Temple's bound with a proved gap for a 12-site piece of the triangular lattice in the Hubbard model

The sites, with one orbital each, lie on a triangular grid:

 1   2   3
   4   5   6
 7   8   9  10
  11  12

The 23 nearest-neighbour bonds are 1–2–3, 4–5–6, 7–8–9–10, 11–12, 1–4, 2–4, 2–5, 3–5, 3–6, 4–7, 4–8, 5–8, 5–9, 6–9, 6–10, 7–11, 8–11, 8–12 and 9–12. The Hamiltonian is H = −t Σ hᵢⱼ + U Σ nᵢ↑nᵢ↓, where hᵢⱼ = Σσ (c†ᵢσ cⱼσ + h.c.) hops along a bond. Here t = 1 and U = 3, so energies are in units of t.

With five electrons and total spin 3/2, this finite lattice model has 5,148 multiplets, with energies E₀ ≤ E₁ ≤ …. We bound E₀ from both sides, using only products of the Hamiltonian with vectors.

Bounds are rounded outwards: lower ones (including Temple's ρ) down, and upper ones (the mean energies) up. Differences and percentages come from the printed numbers.

Temple's inequality says that a state with mean energy m and variance σ² gives E₀ ≥ m − σ²/(ρ − m), provided that m < ρ ≤ E₁. It follows from ⟨(H − E₀)(H − ρ)⟩ ≥ 0. A Ritz value for E₁ is an upper bound, so it can't serve as ρ. But the repulsion is positive, so no level Eⱼ falls as U grows, and at U = 0 all are known. The one-electron levels are −4.29117, −2.38846, −2.17009, −0.50943, −0.31111, −0.02011, 1, 1.26966, 1.48119, 1.58475, 2.08848 and 2.26628. Listing their occupations from the lowest up, the free quartets begin:

level | occupations | energy
E₀ | 2111 | −13.65032
E₁ | 21101 | −13.45200
E₂ | 211001 | −13.16100
E₃ | 2110001 | −12.14089
E₄ | 21100001 | −11.87123
E₅ | 21011 | −11.79134

The free E₁ gives ρ = −13.452, but at U = 3 the best trial state has m = −12.873567, which is above it. So start from E₃ ≥ −12.141 and raise U in steps, with the start and the steps planned from the numerical low spectrum up to the final U. Eⱼ ≥ x means that at most j levels lie below x, so finding i of them in a window under x leaves at most j − i below the window, there and at all larger U. Residuals verify each value to 10⁻⁴ (0.01 s in all, without the planning).

U | known | eigenvalues found below that | conclusion
3 | E₃ ≥ −12.141 | −12.3243, −12.6789 | E₁ ≥ −12.679

So ρ = −12.679 is valid at U = 3, whereas such a chain from E₂ is estimated to end near −13.18. The trial states are Lanczos vectors grown from the free ground quartet, which has Σ⟨nᵢ↑nᵢ↓⟩ = 2×0.0082 + 2×0.0228 + 0.0256 + 2×0.0470 + 0.0590 + 2×0.0108 + 0.0550 + 0.0125 = 0.3297, and so m ≈ −13.65032 + 3×0.3297. The tridiagonal matrix begins with −12.66, −2.52, −4.13, −4.71, −4.47 on its diagonal and 1.41, 2.55, 3.73, 3.26 beside it. Lehmann's bound is Temple's for the vector of the same Krylov space that makes it highest. Widths are shares of the 0.213 that m gains in all.

Lanczos steps | m ≥ E₀ | σ² | ρ − m | Temple | width | Lehmann | width
0 | −12.661 | 1.99 | −0.018 | no bound | – | no bound | –
1 | −12.853 | 0.119 | 0.174 | −13.54 | 323% | −13.50 | 304%
2 | −12.8681 | 0.0250 | 0.1891 | −13.01 | 67% | −12.98 | 53%
3 | −12.872 | 0.00639 | 0.193 | −12.906 | 16% | −12.898 | 12%
4 | −12.8729 | 0.00200 | 0.1939 | −12.884 | 5.2% | −12.8803 | 3.5%
6 | −12.87346 | 0.000339 | 0.19446 | −12.8753 | 0.86% | −12.8746 | 0.54%
8 | −12.873527 | 0.000073 | 0.194527 | −12.87391 | 0.18% | −12.87373 | 0.095%
10 | −12.873548 | 0.000050 | 0.194548 | −12.87381 | 0.12% | −12.873627 | 0.037%
12 | −12.873563 | 0.000022 | 0.194563 | −12.87368 | 0.055% | −12.873596 | 0.015%
15 | −12.873567 | 0.00000096 | 0.194567 | −12.873572 | 0.0023% | −12.873571 | 0.0019%

Taking E₀ ≈ −12.873567, after two steps the upper bound is off by 0.0055 and Temple's by 0.14. The inequality allows the admixed states to sit at ρ, 0.195 above E₀, while their typical excitation energy σ²/(m − E₀) is 0.0250/0.0055 ≈ 4.5. Temple's last bound is −12.873572, and Lehmann's best gives −12.873571 ≤ E₀ ≤ −12.873567. This quartet is nondegenerate, with the next at least 0.194567 higher.